Classical spins with off-diagonal terms on the kagome lattice, with J₁ and Γ₁

The infinite kagome lattice consists of the integer points (x, y) with x and y not both even, with metric R² = x² + xy + y². Each site has a classical unit vector S in three dimensions, and each pair of class 1 has the energy J₁ S·S′ − Γ₁ n_αn_β(S_αS′_β + S_βS′_α). For the separation (x, y) from S to S′, n is the shortest integer vector along (x + y, −x, −y), and α, β are the axes on which n is not zero.

class | R² | example | pairs per site
1 | 1 | (1,0) to (0,1) | 2

Bound the ground-state energy per site, E₀, for (J₁, Γ₁) = (−1, 1), (6, 5), (1, 3) and (2, 1).

Decimal bounds are rounded outwards (lower ones down, upper ones up). Gaps come from the printed bounds.

The Luttinger–Tisza method relaxes |S| = 1 on every site to ⟨|S|²⟩ = 1 on average. The energy is then a quadratic form in Fourier modes, so E₀ ≥ min λ(k), where λ is the lowest eigenvalue of Λ = ½ Σ M e^(ik·r), summed over the separations r from one sublattice to another, with M the matrix of a bond S·MS′. Here k·r = ux + vy, and the sublattices are those of (0,1), (1,0) and (1,1). The nonzero upper entries are
Λ(1x,2x) = Λ(1y,2y) = Λ(1z,2z) = J₁ cos(u−v)
Λ(1x,3x) = Λ(1y,3y) = Λ(1z,3z) = J₁ cos u
Λ(1x,3y) = Λ(1y,3x) = Γ₁ cos u
Λ(1y,2z) = Λ(1z,2y) = Γ₁ cos(u−v)
Λ(2x,3x) = Λ(2y,3y) = Λ(2z,3z) = J₁ cos v
Λ(2x,3z) = Λ(2z,3x) = Γ₁ cos v

Symmetric points of the zone, with some exact eigenvalues, are:
k₁ = (0°, 0°): −J₁ − Γ₁ (×3), and six more
k₂ = (90°, 0°): −J₁ − Γ₁, −J₁, J₁ − Γ₁, 0 (×3), Γ₁ − J₁, J₁, J₁ + Γ₁
k₃ = (−60°, 60°): (J₁ + Γ₁)/2 (×3), and six more

For (−1, 1), the largest singular value of M is 2 in class 1, so term by term E₀ ≥ −2·2 = −4.
In floating point, λ = −2.7913, −2, −1.3660 at the symmetric points. The least found is −2.7913, at k₁. A grid of N steps along each reciprocal period misses at most B(2π/N)²/8, where B sums bounds on Λ's second derivatives in those phases. With B = 2, the grids N = 8, 64, 8192 (refined only where needed, in interval arithmetic) each have the least λ = −2.79129, and so prove E₀ ≥ −2.95, −2.7937, −2.7913, in 0.2 s.
Coplanar spins with periods (2,0), (0,2), pointing along [87,22,−87] at (1,0); [1,0,−1] at (0,1); [87,−22,−87] at (1,1), have energies per site, coupling by coupling, of (−1.93787, −0.81196) and E ≤ −2.7498. So −2.7913 ≤ E₀ ≤ −2.7498. Relative to the size of the upper bound, the gaps were 45% (terms) and 1.5% (Luttinger–Tisza).

For (6, 5), the largest singular value of M is 11 in class 1, so term by term E₀ ≥ −2·11 = −22.
Here λ = −11, −11, −19/2 at the symmetric points. The least found is −11, at k₁ and k₂. With B = 11, the grids N = 8, 64, 2048 each have the least λ = −11, and so prove E₀ ≥ −11.85, −11.014, −11.0001, in 10 s.
Coplanar spins with periods (2,0), (0,2), pointing along [1,−1,0] at (1,0); [0,1,1] at (0,1); [−1,0,−1] at (1,1), have energies (−6, −5) and E = −11. So −11.0001 ≤ E₀ ≤ −11. The gaps were 100% (terms) and 0.00091% (Luttinger–Tisza, all from the grid and rounding).

For (1, 3), the largest singular value of M is 4 in class 1, so term by term E₀ ≥ −2·4 = −8.
Here λ = −4, −4, −3.3660 at the symmetric points. The least found is −4, at k₁ and k₂. With B = 4, the grids N = 8, 64, 2048 each have the least λ = −4, and so prove E₀ ≥ −4.31, −4.0049, −4.0001, in 10 s.
Coplanar spins with periods (2,0), (0,2), pointing along [0,−1,−1] at (1,0); [−1,0,1] at (0,1); [1,1,0] at (1,1), have energies (−1, −3) and E = −4. So −4.0001 ≤ E₀ ≤ −4. The gaps were 100% (terms) and 0.0025% (Luttinger–Tisza, all from the grid and rounding).

For (2, 1), the largest singular value of M is 3 in class 1, so term by term E₀ ≥ −2·3 = −6.
Here λ = −3, −3, −2.6861 at the symmetric points. The least found is −3, at k₁ and k₂. With B = 3, the grids N = 8, 64, 2048 each have the least λ = −3, and so prove E₀ ≥ −3.24, −3.0037, −3.0001, in 10 s.
Coplanar spins with periods (2,0), (0,2), pointing along [1,0,1] at (1,0); [−1,−1,0] at (0,1); [0,1,−1] at (1,1), have energies (−2, −1) and E = −3. So −3.0001 ≤ E₀ ≤ −3. The gaps were 100% (terms) and 0.0033% (Luttinger–Tisza, all from the grid and rounding).